Extending a lower bound as orbitals are added: 8 electrons in 6 orbitals of the molecule NOC(F)Cl

The molecule CH₃ClFNO (SMILES NOC(F)Cl). Bond lengths in Å: N–O 1.44; C–Cl 1.77. We keep 8 electrons in 6 delocalized RHF/6-31G orbitals, named by their main parts, and freeze the other 42. Filled in the mean field: 1 = σ(N–O) − σ(C–Cl), 2 = σ(N–O) + σ(C–Cl), 3 = p(O), 4 = p(Cl). Empty: 5 = σ*(C–Cl) − σ*(N–O), 6 = σ*(C–Cl) + σ*(N–O).

Let a_p and b_p remove an up and a down electron from orbital p, and E_pq = a_p†a_q + b_p†b_q. Then H = Σ h_pq E_pq + ½ Σ (pq|rs) (E_pq E_rs − δ_qr E_ps) is defined by these rounded integrals, with h_pq = h_qp and (pq|rs) = (qp|rs) = (rs|pq). Any others are set to zero. That can drop small repulsion integrals, apart from their mean field, which we add to h. With that and the rounding, this H is only a model of the active space. Energies are in millihartree.
h11 = −3633, h22 = −3296, h33 = −3424, h44 = −2633, h55 = −2630, h66 = −2520, h12 = −73, h13 = 14, h15 = −441, h16 = 168, h23 = −51, h24 = −17, h25 = −239, h26 = 32, h34 = 159, h35 = 12, h36 = 32, h46 = 10, h56 = 32
(11|11) = 594, (11|22) = 367, (11|33) = 533, (11|44) = 231, (11|55) = 575, (11|66) = 335, (22|22) = 495, (22|33) = 335, (22|44) = 382, (22|55) = 330, (22|66) = 458, (33|33) = 708, (33|44) = 240, (33|55) = 513, (33|66) = 309, (44|44) = 506, (44|55) = 204, (44|66) = 366, (55|55) = 612, (55|66) = 310, (66|66) = 466
(12|12) = 129, (13|13) = 34, (15|15) = 149, (16|16) = 46, (23|23) = 19, (24|24) = 23, (25|25) = 50, (26|26) = 105, (34|34) = 32, (35|35) = 21, (46|46) = 16, (56|56) = 79
(11|12) = 127, (11|13) = −14, (11|15) = 63, (11|16) = −19, (11|23) = 29, (11|25) = 35, (11|26) = 46, (11|34) = −65, (11|36) = −18, (11|56) = −86, (22|12) = −82, (22|13) = 14, (22|15) = 21, (22|16) = −27, (22|23) = −20, (22|25) = 30, (22|34) = 11, (22|56) = 57, (33|12) = 100, (33|13) = −20, (33|15) = 151, (33|16) = −54, (33|23) = 52, (33|25) = 77, (33|26) = 24, (33|34) = −101, (33|35) = −12, (33|36) = −28, (33|56) = −57, (44|12) = −85, (44|13) = 11, (44|15) = 29, (44|16) = 13, (44|23) = −24, (44|26) = −86, (44|34) = 50, (44|36) = 16, (44|56) = 61, (55|12) = 143, (55|13) = −15, (55|15) = 24, (55|23) = 31, (55|25) = 12, (55|26) = 54, (55|34) = −67, (55|36) = −19, (55|56) = −115, (66|12) = −83, (66|13) = 11, (66|16) = −37, (66|23) = −19, (66|25) = 31, (66|26) = 29, (66|34) = 13, (66|56) = 68
(12|13) = −10, (12|15) = 14, (12|16) = 17, (12|23) = 29, (12|26) = 14, (12|34) = −41, (12|36) = −12, (12|56) = −91, (13|35) = 24, (15|16) = −43, (15|23) = 15, (15|25) = 66, (15|26) = −34, (15|34) = −28, (15|56) = 13, (16|25) = −44, (16|26) = −39, (16|34) = 12, (16|56) = −27, (23|34) = −17, (23|56) = −19, (24|46) = −17, (25|26) = 24, (25|34) = −16, (25|56) = 23, (26|34) = −19, (26|36) = −13, (34|36) = 10, (34|56) = 26

We have numbered the empty orbitals roughly in order of falling occupation, from a preliminary diagonalization of the whole active space. We begin with orbitals 1 to 5, dropping every term of H that has another, and then bring back orbital 6. H, E₀, the operators and the sums over orbitals always refer to the orbitals kept so far.

E₀ is the lowest energy of this finite-basis H for 8 electrons with total spin 0. ⟨H⟩ is linear in the moments γ_pq = ⟨E_pq⟩ and Γ(pq|rs) = ⟨E_pq E_rs⟩ − δ_qr γ_ps, the spin-free one- and two-electron reduced density matrices (RDMs). As H is real, we can take the state to be real, with γ_pq = γ_qp and Γ(pq|rs) = Γ(rs|pq) = Γ(qp|sr). Minimizing ⟨H⟩ over all values of the moments that meet a chosen set of necessary conditions is a semidefinite program, and gives a lower bound (the variational 2-RDM method, or bootstrap).

Our operators are the excitations E_pq, the triplet excitations M_pq = √6 b_p†a_q, the singlet pairs S_pq = b_q a_p + b_p a_q, the triplet pairs T_pq = √6 a_q a_p, the hole pairs S† and T†, and c_p = √2 a_p and c†. The square roots only clear fractions. Averaging a state over all directions of its spin leaves γ and Γ unchanged, so we always do so, for trial states too. Then γ and Γ determine the averages of our operators' products. Normal ordering gives
⟨E_pq†E_rs⟩ = δ_pr γ_qs + Γ(qp|rs)
⟨M_pq†M_rs⟩ = 3δ_pr γ_qs − Γ(qp|rs) − 2Γ(qs|rp)
⟨S_pq†S_rs⟩ = Γ(pr|qs) + Γ(ps|qr)
For holes, add 2δ_pq w_rs + 2δ_rs w_pq − δ_ps w_rq − δ_rq w_ps to each Γ(pq|rs), where w = δ − γ.

The N-representability conditions that we impose are:
- Sum rules, two for the number of electrons and one for the total spin: Σ γ_pp = 8, Σ_r Γ(pq|rr) = 7γ_pq and Σ_r Γ(pr|rq) = −2γ_pq.
- Box bounds: 0 ≤ γ_pp ≤ 2, 0 ≤ Γ(pp|qq) ≤ 4, and any other γ is within ±1 and Γ within ±2.
- ⟨A†A⟩ ≥ 0 for each single operator A above.
- The square O†O has ⟨O†O⟩ ≥ 0 for every real combination O of the operators in a chosen basis, so that their moment matrix ⟨A†B⟩ is positive semidefinite. It has a block for each type of operator, and the constant 1 counts as type E. Complete blocks give the P (S, T), Q (S†, T†) and G (E, M) conditions. With only two holes, as at the start, Q alone would already be exact.

This H is small enough to diagonalize, so we do that first. To make a trial state, we take the main kets of the exact lowest state, and optimize and round their amplitudes. This trial state, which we don't normalize, gives an upper bound. In its kets, pq creates the singlet pair a_p†b_q† + a_q†b_p†, and pp creates a_p†b_p†.
ψ = 500|11 22 33 44⟩ − 40|22 33 44 55⟩ + 20|12 33 44 55⟩ − 14|11 33 44 55⟩ − 7|11 22 44 55⟩ − 2|15 22 33 44⟩
Its energy is U ≈ −15810.028, and its correlation energy, counted from its first ket, is 19.0. The orbitals hold 1.98, 2.00, 2.00, 2.00 and 0.02 electrons. By the gap we mean U minus the lower bound, and by a gain or loss a rise or fall of the lower bound. We also solve with complete blocks beforehand, and use that bound and E₀ to judge our progress and decide when to stop.

We start with the operators that act only within orbitals {1, 2, 4, 5} or {3}:
Complete blocks: c, c†
Block E: all but E13, E23, E31, E32, E34, E35, E43 and E53
Block M: all but M13, M23, M31, M32, M34, M35, M43 and M53
Block S: all but S13, S23, S34 and S35
Block S†: all but S13†, S23†, S34† and S35†
Block T: all but T13, T23, T34 and T35
Block T†: all but T13†, T23†, T34† and T35†
The bound is then −18636.

At each step we look for single operators or small groups that would rule out the current minimizer, and shortlist them, mainly by cheap estimates that use ψ. We try each candidate by solving again, and keep the one that raises the bound most per operator. Those that we show or work through are picked afterwards: the winner, and a sample that favours large gains and violations. Choices are made before rounding, and ties or very near ties are broken arbitrarily. Gains, losses and computed bounds follow from the rounded gaps, so a very small gain or loss shows as zero. Moments, matrix entries, weights and other diagnostics are each rounded from unrounded values, so they can disagree in the last digits, or show as zero when small. Numbers are computed in floating point unless they are called proved. Proved bounds are rounded outwards, and the windows between them come from the printed numbers, as do percentages. By the minimizer we mean the optimal moments, taken near their analytic centre if they aren't unique.

In tables, O combines the new operators, and perhaps some already in the basis, so that its square has a negative average at the minimizer.

Steps 1 to 5, showing only what we keep:
step | gap | add | O | ⟨O†O⟩ | in ψ | gain
1 | 2826 | E43 | E43 − 0.7 E21 − 0.7 E25 | −5.6 | 0.01 | 1593
2 | 1233 | E32 | E32 + 0.7 E33 − 0.7 E44 | −5.6 | <0.01 | 858
3 | 375 | E13 | E13 − E21 | −4.0 | 0.02 | 321
4 | 54.1 | S35† | S33† − S35† | −8.4 | <0.01 | 51.1
5 | 3.04 | E31 | E31 + E45 | −0.17 | <0.001 | 2.67

With 5 operators added, the gap is 0.369. We stop here, and accept this gap against the 0.017 that complete blocks would leave. We try removing each operator in turn, and drop 42 that add little. We keep these, with a gap of 0.387:
Block E: all but E14, E23, E24, E34, E35, E44, E53 and E54
Block M: M11, M15, M21, M22, M25, M42, M45, M51, M52, M55
Block S†: all but S13†, S23† and S34†
Block T†: T14†, T24†

The sum-of-squares certificate for the conditions that we chose, rounded to rational numbers and verified in exact arithmetic, proves E₀ ≥ −15810.415.

With the trial state, we have proved −15810.415 ≤ E₀ ≤ −15810.027, a window of 0.388, or 2.0% of ψ's correlation energy. Our earlier diagonalization gave E₀ ≈ −15810.045, so the lower bound is off by 0.370 and the upper by 0.018.

Now bring back orbital 6, σ*(C–Cl) + σ*(N–O). That can lower E₀, so the last lower bound need not hold.

As before, we first diagonalize H, solve with complete blocks, and make a trial state:
ψ = 200|11 22 33 44⟩ − 17|22 33 44 55⟩ − 15|11 33 44 66⟩ + 8|12 33 44 55⟩ − 6|11 33 44 55⟩ − 5|12 33 44 56⟩ − 5|12 33 44 66⟩ + 5|22 33 44 56⟩ − 5|22 33 44 66⟩ − 3|11 22 44 55⟩ − 3|11 33 44 56⟩ − 2|11 23 44 66⟩ + 2|33 44 55 66⟩
Its energy is U ≈ −15828.764, and its correlation energy, counted from its first ket, is 38. The orbitals hold 1.98, 1.98, 2.00, 2.00, 0.03 and 0.02 electrons, each rounded separately.

With the basis that we have, the bound is −23968.

The dual solution is a certificate: it writes ⟨H⟩ as the bound plus nonnegative terms, such as weighted squares. A term's slack is its value in ψ, so the slacks add up to the gap and show where the bound, or ψ, falls short. In a tight certificate, an operator's square can therefore have a large weight only if the operator nearly annihilates ψ. A certificate's split into squares isn't unique, so squares that we quote in different places can come from different splits.

No operator in the basis acts on the new orbital yet. So for as long as box bounds account for over 30% of the gap, we try whole classes of operators that do, and keep the class that gains most per operator if it closes at least a fifth of the gap. The gap is 8139.
Slack in each block or other part of the certificate, leaving out any that rounds to zero: box bounds 8076, single operators 13, E 42, M 3, S† 5.
Terms with most slack, taking at most one from each block: 221(2 − Γ(55|56)) has 443; 182(2 − Γ(12|56)) has 362.
The off-diagonal moments that lower the minimizer's energy most, relative to ψ, are Γ(55|56) = 2 (−0.01 in ψ; coefficient −230 in ⟨H⟩, counting every term with this moment), Γ(12|56) = 2 (0.01 in ψ; coefficient −182 in ⟨H⟩) and Γ(12|65) = 2 (0.01 in ψ; coefficient −182 in ⟨H⟩).
add | gain
E16, E26, E36, E46, E56 | 5847
E16, E26, E36, E46, E56, E61, E62, E63, E64, E65, E66 | 8092
E61, E62, E63, E64, E65 | 4930
M16, M26, M36, M46, M56 | 4254
M16, M26, M36, M46, M56, M61, M62, M63, M64, M65, M66 | 6049
M61, M62, M63, M64, M65 | 2686
S16, S26, S36, S46, S56, S66 | 741
S16†, S26†, S36†, S46†, S56†, S66† | 4168
T16, T26, T36, T46, T56 | 218
T16†, T26†, T36†, T46†, T56† | 395
We keep E16, E26, E36, E46 and E56.

The gap is 2292.
Slack by part: box bounds 1631, single operators 314, E 334, M 2, S† 11.
Terms with most slack: the square of M64 with weight 52 has 307; the square of E56 + 0.54 E51 − 0.52 E43 + 0.48 E33 + … with weight 97 has 257.
Off the diagonal, the energy is lowered most by Γ(26|44) = 2 (0.00 in ψ; coefficient −172 in ⟨H⟩), Γ(33|34) = 1.39 (0.00 in ψ; coefficient −202 in ⟨H⟩) and Γ(56|66) = −2 (0.00 in ψ; coefficient 136 in ⟨H⟩).
add | gain
E61, E62, E63, E64, E65 | 1595
E61, E62, E63, E64, E65, E66 | 2245
M16, M26, M36, M46, M56 | 701
M16, M26, M36, M46, M56, M61, M62, M63, M64, M65, M66 | 1842
M61, M62, M63, M64, M65 | 384
S16, S26, S36, S46, S56, S66 | 500
S16†, S26†, S36†, S46†, S56†, S66† | 1740
T16, T26, T36, T46, T56 | 2
T16†, T26†, T36†, T46†, T56† | 362
We keep E61, E62, E63, E64, E65 and E66.

Step 1. The gap is 47.4. We try 31 candidates, and show 10.
Slack by part: box bounds 0.1, single operators 4.0, E 38.1, M 0.5, S† 4.7.
(a) The minimizer has Γ(26|43) = 0.25 (0.00 in ψ; coefficient −38 in ⟨H⟩), γ44 = 1.92, γ66 = 0.10, Γ(26|62) = −0.03 and Γ(34|43) = −1.90. For O = E34 − 0.9 E26,
⟨O†O⟩ = [γ44 + Γ(34|43)] + 0.81[γ66 + Γ(26|62)] − 1.8Γ(26|43) = 0.02 + 0.06 − 0.45 = −0.37, against 0.012 in ψ.
Adding E34 gains 12.2.
(b) The minimizer has Γ(24|64) = 0.29 (0.00 in ψ; coefficient −34 in ⟨H⟩), γ22 = 1.97, Γ(22|66) = 0.16 and Γ(44|44) = 1.85. For O = S44† − 0.9 S26†,
⟨O†O⟩ = [4 − 4γ44 + 2Γ(44|44)] + 0.81[2 − γ22 − γ66 + Γ(22|66) + Γ(26|62)] − 3.6Γ(24|64) = 0.02 + 0.05 − 1.04 = −0.97, against 0.01 in ψ.
Adding S26† gains 5.6.
Gains from other candidates: M24 and M46 → 5.4; M32 and M46 → 4.9; M61 → 1.7; S22 and S66 → 0.6; S16† → 1.4; S36† → 4.6; S56† → 5.9; T36† → 4.5.
We keep E34, which moves an electron from p(Cl) to p(O). Since E34 puts an electron into the nearly full p(O), it nearly annihilates ψ, and its square averages to only 0.0006 there. The new certificate has E34 in the square of E33 + 0.85 E55 − 0.36 E34 − 4.11 + …, with weight 218, and its cross terms with E34 supply −156 of the coefficient −202 of Γ(33|34) in ⟨H⟩.

Step 2. The gap is 35.2. We try 29 candidates, and show 9.
Terms with most slack: the square of E26 − 0.69 E16 + 0.55 E33 − 2.39 + … with weight 173 has 11; the square of S22† − 0.8 S12† + 0.38 S11† + 0.14 S35† + … with weight 62 has 3.0.
(a) The minimizer has Γ(24|64) = 0.16 (0.00 in ψ; coefficient −34 in ⟨H⟩), γ22 = 1.97, γ44 = 1.99, γ66 = 0.05, Γ(22|66) = 0.07, Γ(26|62) = 0.02 and Γ(44|44) = 1.98. For O = S44† − 0.9 S26†,
⟨O†O⟩ = [4 − 4γ44 + 2Γ(44|44)] + 0.81[2 − γ22 − γ66 + Γ(22|66) + Γ(26|62)] − 3.6Γ(24|64) = 0.00 + 0.06 − 0.58 = −0.52, against 0.005 in ψ.
Adding S26† gains 3.5.
(b) The minimizer has Γ(26|26) = −0.31 (−0.15 in ψ; coefficient 105 in ⟨H⟩), Γ(22|22) = 1.936 (1.97 in ψ), γ22 = 1.966 and Γ(66|66) = 0. For O = S22† + 0.2 S66†,
⟨O†O⟩ = [4 − 4γ22 + 2Γ(22|22)] + 0.04[4 − 4γ66 + 2Γ(66|66)] + 0.8Γ(26|26) = 0.008 + 0.152 − 0.248 = −0.088, against 0.067 in ψ.
Adding S66† gains 10.9.
(c) The minimizer has Γ(11|66) = 0.056 (0.029 in ψ) and Γ(15|16) = 0.12 (0.05 in ψ; coefficient −86 in ⟨H⟩). For A = M16, B = M15, C = M51 and D = M52,
⟨A†A⟩ = 3γ66 − 2Γ(11|66) − Γ(16|61) = 0.043
⟨A†B⟩ = 3γ56 − 2Γ(11|56) − Γ(15|61) = 0.029, ⟨B†B⟩ = 3γ55 − 2Γ(11|55) − Γ(15|51) = 0.09
⟨A†C⟩ = −3Γ(15|16) = −0.35, ⟨B†C⟩ = −3Γ(15|15) = 0.56, ⟨C†C⟩ = 3γ11 − 2Γ(11|55) − Γ(15|51) = 5.86
⟨A†D⟩ = −2Γ(15|26) − Γ(16|25) = −0.37, ⟨B†D⟩ = −3Γ(15|25) = 0.29, ⟨C†D⟩ = 3γ12 − 2Γ(12|55) − Γ(15|52) = 0.00, ⟨D†D⟩ = 3γ22 − 2Γ(22|55) − Γ(25|52) = 5.85
So O = A − 0.9B + 0.1C + 0.1D has ⟨O†O⟩ = −0.12, against 0.023 in ψ.
Adding M16 gains 3.9.
Gains from other candidates: E23 → 2.3; M12 → 0.8; M35 → 0.0; M66 → 0.7; S12, S22 and S66 → 3.2; S13† → 0.9.
We keep S66†, which puts a singlet pair into σ*(C–Cl) + σ*(N–O). To see why S22† and S66† go together, note that S22†|11 33 44 66⟩ = S66†|11 22 33 44⟩. These kets have amplitudes −15 and 200 in ψ, so they cancel in S22† + 0.075 S66†. Its square averages to 0.0054 in ψ, against 0.028 for S22† alone. The new certificate has S66† in the square of S22† − 0.57 S12† + 0.43 S11† + 0.14 S66† + …, with weight 80, and its cross terms with S66† supply 45 of the coefficient 105 of Γ(26|26) in ⟨H⟩.

Step 3. The gap is 24.31. We try 30 candidates, and show 12.
(a) The minimizer has Γ(45|46) = 0.11 (0.00 in ψ; coefficient 0 in ⟨H⟩) and Γ(16|25) = 0.16 (0.05 in ψ; coefficient −88 in ⟨H⟩). For A = S12†, B = S44† and C = S56†,
⟨A†A⟩ = 2 − γ11 − γ22 + Γ(11|22) + Γ(12|21) = 0.02
⟨A†B⟩ = 2Γ(14|24) = −0.006, ⟨B†B⟩ = 4 − 4γ44 + 2Γ(44|44) = 0.00
⟨A†C⟩ = Γ(15|26) + Γ(16|25) = 0.28, ⟨B†C⟩ = 2Γ(45|46) = 0.21, ⟨C†C⟩ = 2 − γ55 − γ66 + Γ(55|66) + Γ(56|65) = 1.94
So O = A + B − 0.2C has ⟨O†O⟩ = −0.11, against 0.053 in ψ.
Adding S56† gains 6.84.
(b) The minimizer has Γ(24|64) = 0.17 (0.00 in ψ; coefficient −34 in ⟨H⟩), γ22 = 1.97, γ44 = 1.99, γ66 = 0.05, Γ(22|66) = 0.04, Γ(26|62) = −0.01 and Γ(44|44) = 1.98. For O = S26† − S44†,
⟨O†O⟩ = [2 − γ22 − γ66 + Γ(22|66) + Γ(26|62)] + [4 − 4γ44 + 2Γ(44|44)] − 4Γ(24|64) = 0.01 + 0.00 − 0.68 = −0.67, against 0.007 in ψ.
Adding S26† gains 3.37.
Gains from other candidates: E24 → 2.97; M16 → 2.96; M23 → 0.01; M24 and M46 → 2.97; M35 → 0.03; M65 → 0.64; S12 and S56 → 0.10; S13† → 0.90; S16† → 0.61; T15† and T26† → 1.79.
We keep S56†, which puts a singlet pair into σ*(C–Cl) − σ*(N–O) and σ*(C–Cl) + σ*(N–O). Note that S12†|12 33 44 56⟩ = −2 S56†|11 22 33 44⟩. These kets have amplitudes −5 and 200 in ψ, so they cancel in S12† − 0.05 S56†. Its square averages to 0.0088 in ψ, against 0.014 for S12† alone. The new certificate has S56† in the square of S12† + 0.56 S11† − 0.3 S22† − 0.12 S56† + …, with weight 145, and its cross terms with S56† supply −36 of the coefficient −88 of Γ(16|25) in ⟨H⟩.

Step 4. The gap is 17.47. We try 30 candidates, and show 7.
Terms with most slack: the square of E42 − 0.27 E46 − 0.1 E64 + 0.28 + … with weight 166 has 3.4; the square of M11 + 0.77 M21 + 0.45 M55 − 0.15 M25 + … with weight 45 has 1.7; the square of S22† − 0.9 S12† + 0.74 S11† + 0.69 S33† + … with weight 36 has 0.9.
Off the diagonal, the energy is lowered most by Γ(15|33) = −0.030 (0.000 in ψ; coefficient 302 in ⟨H⟩), Γ(24|64) = 0.18 (0.00 in ψ; coefficient −34 in ⟨H⟩) and Γ(15|32) = −0.14 (0.00 in ψ; coefficient 30 in ⟨H⟩).
add | O | ⟨O†O⟩ | in ψ | gain
E24 | E46 − 0.9 E24 | −0.29 | 0.017 | 3.24
M12 | M12 + 0.8 M21 − 0.8 M22 | −0.10 | 0.010 | 4.37
M26 | M11 + 0.7 M22 + 0.4 M26 | −0.014 | 0.0090 | 0.30
M33 | M33 − 0.6 M15 | −0.042 | 0.022 | 1.18
M35 | M21 − M35 | −0.53 | 0.043 | 0.44
S26† | S26† − S44† | −0.71 | 0.007 | 3.56
T34† | T34† + 0.6 T14† | −0.0093 | 0 | 0.10
We keep M12, which moves an electron from σ(N–O) + σ(C–Cl) to σ(N–O) − σ(C–Cl) and flips its spin. Since M12 puts an electron into the nearly full σ(N–O) − σ(C–Cl), it nearly annihilates ψ, and its square averages to only 0.053 there. The new certificate has M12 in the square of M12 + 0.71 M11 + 0.65 M21 − 0.08 M15 + …, with weight 61, and its cross terms with M12 supply 20 of the coefficient 70 of Γ(11|25) in ⟨H⟩.

Step 5. The gap is 13.10. We try 29 candidates, and show 11.
(a) The minimizer has Γ(24|64) = 0.17 (0.00 in ψ; coefficient −34 in ⟨H⟩) and Γ(46|46) = −0.10 (0.00 in ψ; coefficient 16 in ⟨H⟩). For A = M42, B = M46 and C = M64,
⟨A†A⟩ = 3γ22 − 2Γ(22|44) − Γ(24|42) = 0.022
⟨A†B⟩ = 3γ26 − Γ(24|46) − 2Γ(26|44) = 0.001, ⟨B†B⟩ = 3γ66 − 2Γ(44|66) − Γ(46|64) = 0.02
⟨A†C⟩ = −3Γ(24|64) = −0.52, ⟨B†C⟩ = −3Γ(46|46) = 0.29, ⟨C†C⟩ = 3γ44 − 2Γ(44|66) − Γ(46|64) = 5.84
So O = A − 0.6B + 0.1C has ⟨O†O⟩ = −0.052, against 0.059 in ψ.
Adding M46 and M64 gains 0.67, and separately they gain 0.02 and 0.34.
(b) The minimizer has Γ(24|64) = 0.17 (0.00 in ψ; coefficient −34 in ⟨H⟩), γ22 = 1.97, γ44 = 1.99, γ66 = 0.05, Γ(22|66) = 0.05, Γ(26|62) = −0.03 and Γ(44|44) = 1.98. For O = S26† − S44†,
⟨O†O⟩ = [2 − γ22 − γ66 + Γ(22|66) + Γ(26|62)] + [4 − 4γ44 + 2Γ(44|44)] − 4Γ(24|64) = 0.00 + 0.00 − 0.68 = −0.68, against 0.007 in ψ.
Adding S26† gains 4.02.
(c) The minimizer has Γ(35|55) = −0.044 (0.00 in ψ; coefficient 0 in ⟨H⟩), Γ(11|11) = 1.97, Γ(13|15) = 0.00, Γ(15|15) = −0.17, Γ(33|55) = 0.06, Γ(35|53) = −0.03 and Γ(55|55) = 0.023. For O = S55 + 0.9 S35 + 0.1 S11,
⟨O†O⟩ = 2Γ(55|55) + 0.81[Γ(33|55) + Γ(35|53)] + 0.02Γ(11|11) + 3.6Γ(35|55) + 0.4Γ(15|15) + 0.36Γ(13|15) = 0.046 + 0.024 + 0.039 − 0.158 − 0.068 + 0.000 = −0.117, against 0.039 in ψ.
Adding S11, S35 and S55 gains 0.17.
Gains from other candidates: E23 → 3.51; E24 → 3.61; M13 → 0.09; M24 and M46 → 3.52; M35 → 0.25; M56 → 0.61; S13† → 2.68; S46† → 0.07.
We keep S26†, which puts a singlet pair into σ(N–O) + σ(C–Cl) and σ*(C–Cl) + σ*(N–O).

Step 6. The gap is 9.08. We try 30 candidates, and show 10.
Slack by part: E 6.9, M 0.4, S† 1.8.
add | O | ⟨O†O⟩ | in ψ | gain
E23 | E15 + E23 | −0.30 | 0.041 | 3.76
M31 | M11 + 0.9 M22 − 0.6 M31 | −0.029 | 0.0012 | 0.26
M35 | M21 − M35 | −0.68 | 0.043 | 0.27
M56 | M11 + M55 − 0.9 M56 | −0.036 | 0.051 | 0.62
M65 | M65 − 0.8 M55 − 0.4 M15 | −0.044 | 0.051 | 1.29
M66 | M15 + 0.9 M66 + 0.8 M55 − 0.1 M51 | −0.060 | 0.018 | 0.74
S35, S36 | S35 − 0.9 S36 | −0.038 | 0.049 | 0.06
S35, S55 | S35 + 0.9 S55 | −0.091 | 0.063 | 0.10
S13† | S13† + S25† | −0.35 | 0.014 | 2.05
S16† | S16† − S33† − 0.1 S55† | −0.049 | 0.048 | 0.46
We keep E23, which moves an electron from p(O) to σ(N–O) + σ(C–Cl).

Step 7. The gap is 5.32. We try 30 candidates, and show 7.
Terms with most slack: the square of E15 − 0.98 E16 + 0.8 E33 − 1.48 + … with weight 53 has 0.9; the square of S33† − 0.5 S44† + 0.23 S15† − 0.23 S12† + … with weight 51 has 0.6.
add | O | ⟨O†O⟩ | in ψ | gain
E35 | E35 − 0.8 E36 | −0.040 | 0.0006 | 0.77
M33 | M33 − 0.5 M15 | −0.030 | 0.015 | 0.86
M33, M65 | M33 + 0.9 M65 | −0.11 | 0.055 | 1.25
M65 | M55 − M65 | −0.049 | 0.037 | 0.77
M66 | M15 + 0.9 M66 + 0.8 M55 − 0.1 M51 | −0.042 | 0.018 | 0.78
S23† | S23† − 0.6 S22† − 0.1 S66† | −0.042 | 0.010 | 1.07
T13†, T35†, T36† | T36† + 0.8 T35† + 0.7 T13† | −0.044 | 0.0017 | 0.24
We keep S23†, which puts a singlet pair into σ(N–O) + σ(C–Cl) and p(O). The new certificate has S23† in the square of S23† + 0.11 S12† + 0.07 S24† − 0.04 S66† + …, with weight 87, and its cross terms with S23† supply −14 of the coefficient −26 of Γ(26|36) in ⟨H⟩.

Step 8. The gap is 4.25. We try 31 candidates, and show 7.
add | O | ⟨O†O⟩ | in ψ | gain
E24 | E42 − 0.5 E24 + 0.5 E36 − 0.5 E43 | −0.0039 | 0.0053 | 0.07
E35 | E35 − 0.9 E36 | −0.039 | 0.0006 | 0.76
M33 | M33 − 0.5 M15 | −0.026 | 0.015 | 0.94
M36 | M55 − 0.9 M36 | −0.023 | 0.013 | 0.11
M44 | M44 − 0.7 M11 − 0.7 M22 | −0.0042 | 0.00029 | 0.06
M66 | M66 + 0.9 M15 − 0.1 M51 | −0.027 | 0.029 | 0.79
S13† | S13† + S35† | −0.045 | 0.0002 | 1.01
We keep S13†, which puts a singlet pair into σ(N–O) − σ(C–Cl) and p(O). The new certificate has S13† in the square of S13† + 0.56 S35† + 0.13 S23† − 0.1 S33† + …, with weight 63, and its cross terms with S13† supply 70 of the coefficient 302 of Γ(15|33) in ⟨H⟩.

Steps 9 to 13, showing only what we keep:
step | gap | add | O | ⟨O†O⟩ | in ψ | gain
9 | 3.24 | S16† | S44† + 0.9 S16† | −0.019 | 0.016 | 0.31
10 | 2.928 | M65 | M11 + 0.8 M55 − 0.7 M65 + 0.6 M12 | −0.0085 | 0.028 | 0.228
11 | 2.700 | S46† | S45† + 0.8 S46† | −0.0051 | 0 | 0.176
12 | 2.524 | S36† | S35† + S36† | −0.021 | 0.0006 | 0.137
13 | 2.387 | E35 | E35 + 0.3 E66 − 0.2 E55 | −0.0041 | 0.0050 | 0.119

With 24 operators added, the gap is 2.268. We stop here, and accept this gap against the 1.087 that complete blocks would leave. We try removing each operator in turn, and drop M25, M42, M45, M51, M52, T14† and T24†, which add little. The gap is then 2.301.

The sum-of-squares certificate for the conditions that we chose, rounded to rational numbers and verified in exact arithmetic, proves E₀ ≥ −15831.066. These are some of its main squares:
weight | operator | slack
315 | S12† − 0.4 S22† + 0.34 S11† − 0.08 S56† + … | 0.03
300 | E55 + 0.9 E11 + 0.76 E33 − 3.81 + … | 0.21
280 | E15 + 0.48 E25 + 0.3 E33 − 0.49 + … | 0.32
125 | S22† + 0.97 S11† + 0.12 S55† + 0.11 S15† + … | 0.03
118 | E26 − 0.57 E16 + 0.43 E66 − 1.08 + … | 0.18
Note that S11†|22 33 44 55⟩ = S55†|11 22 33 44⟩. These kets have amplitudes −17 and 200 in ψ, so they cancel in S11† + 0.085 S55†. Its square averages to 0.0074 in ψ, against 0.036 for S11† alone.

With the trial state, we have proved −15831.066 ≤ E₀ ≤ −15828.764, a window of 2.302, or 6.1% of ψ's correlation energy. Our earlier diagonalization gave E₀ ≈ −15829.400, so the lower bound is off by 1.666 and the upper by 0.636.

Here is a summary, with the gaps that complete blocks would leave, alone and with the T1 and T2 conditions (⟨O†O + OO†⟩ ≥ 0 for every cubic O):
orbitals | operators kept | gap | with P, Q and G | with T1 and T2 too
5 | 42 | 0.387 | 0.017 | 0.017
6 | 59 | 2.301 | 1.087 | 0.637